Lattice gas on a chain with the infinite-range repulsion 216/r³, altered at short range

Each site of an infinite chain holds at most one classical particle, and every pair at distance r costs V(r) = 216/r³, except that V(3) = 3. Bound the least energy per site, E₀, over all configurations of density θ = 5/11, 1/2, 2/3 or 7/10.

Bounds, including those on the terms of a sum, are rounded outwards (lower ones down, upper ones up) after allowing for numerical error, so even a round value can move by one in the last place. Gaps come from the printed bounds.

Number the particles along the chain. The distance from one to its k-th successor is an integer with mean k/θ. If a potential U is convex, Jensen's inequality says that it costs least when that distance takes only the two nearest integers. Summing over k gives Hubbard's lower bound.

Here V = 216, 27, 3, 27/8, 1.728, 1, … is not convex, as its second difference is −2.022 at r = 4. The greatest convex U below V differs from it in U(4) = 7/3 and U(5) = 5/3.

Another bound treats distances below R exactly, by a linear program over the frequencies of R-site windows. The positive tail can be dropped, or kept as a convex potential by extending it linearly inwards. For R = 4 the extension is 8.316, 6.669 and 5.022 at r = 1, 2 and 3, which leaves 207.684, 20.331 and −2.022 for the windows. Hubbard's bound on the convex part is then added to theirs.

At θ = 5/11, k = 1 to 5 cost at least (4U(2) + U(3))/5 = 22.2, (3U(4) + 2U(5))/5 ≥ 2.0666, (2U(6) + 3U(7))/5 ≥ 0.7778, (U(8) + 4U(9))/5 ≥ 0.3214 and U(11) ≥ 0.1622 per particle. Each further 5 in k adds 11 to the distances, and all those terms add at least 0.3337. The sum, times θ, gives E₀ ≥ 11.755. The most even pattern, 10101010100 repeated, has E ≤ 12.051. No period of up to 18 sites does better. So Hubbard's bound leaves a gap of 2.5% of that energy. The table gives the lower bounds from windows, with their gaps.

R | tail dropped | tail kept
4 | 10.090 (16%) | 12.050 (0.0083%)
6 | 11.318 (6.1%) | 12.050 (0.0083%)
8 | 11.655 (3.3%) | 12.050 (0.0083%)
10 | 11.808 (2.0%) | 12.050 (0.0083%)

So 12.050 ≤ E₀ ≤ 12.051, which meet to within rounding.

At θ = 1/2, k = 1 costs at least U(2) = 27 per particle. Each further step in k adds 2 to the distances, and all those terms add at least 4.413. The sum, times θ, gives E₀ ≥ 15.706. The most even pattern, 10 repeated, has E ≤ 16.228. No period of up to 18 sites does better. So Hubbard's bound leaves a gap of 3.2%.

R | tail dropped | tail kept
4 | 13.500 (17%) | 16.227 (0.0062%)
6 | 15.187 (6.4%) | 16.227 (0.0062%)
8 | 15.687 (3.3%) | 16.227 (0.0062%)
10 | 15.898 (2.0%) | 16.227 (0.0062%)

So 16.227 ≤ E₀ ≤ 16.228, which meet to within rounding.

At θ = 2/3, k = 1 to 2 cost at least (U(1) + U(2))/2 = 121.5 and U(3) = 3 per particle. Each further 2 in k adds 3 to the distances, and all those terms add at least 4.578. The sum, times θ, gives E₀ ≥ 86.052. The most even pattern, 110 repeated, has E ≤ 86.421. No period of up to 18 sites does better. So Hubbard's bound leaves a gap of 0.43%.

R | tail dropped | tail kept
4 | 83.000 (4.0%) | 86.420 (0.0012%)
6 | 84.700 (2.0%) | 86.420 (0.0012%)
8 | 85.577 (0.98%) | 86.420 (0.0012%)
10 | 85.915 (0.59%) | 86.420 (0.0012%)

So 86.420 ≤ E₀ ≤ 86.421, which meet to within rounding.

At θ = 7/10, k = 1 to 7 cost at least (4U(1) + 3U(2))/7 = 135, (U(2) + 6U(3))/7 ≥ 6.4285, (5U(4) + 2U(5))/7 ≥ 2.1428, (2U(5) + 5U(6))/7 ≥ 1.1904, (6U(7) + U(8))/7 ≥ 0.6000, (3U(8) + 4U(9))/7 ≥ 0.3501 and U(10) = 0.216 per particle. Each further 7 in k adds 10 to the distances, and all those terms add at least 0.6589. The sum, times θ, gives E₀ ≥ 102.61. The most even pattern, 1110110110 repeated, has E ≤ 103.16. Domains that repeat 110 on 3/20 and 11110110110110110 on 17/20 of the chain do better, with E ≤ 103.08. So Hubbard's bound leaves a gap of 0.46%.

R | tail dropped | tail kept
4 | 99.00 (4.0%) | 102.95 (0.13%)
6 | 101.24 (1.8%) | 103.05 (0.029%)
8 | 102.12 (0.93%) | 103.07 (0.0097%)
10 | 102.50 (0.56%) | 103.07 (0.0097%)

So 103.07 ≤ E₀ ≤ 103.08, which meet to within rounding.

The linear programs took 0.7 s.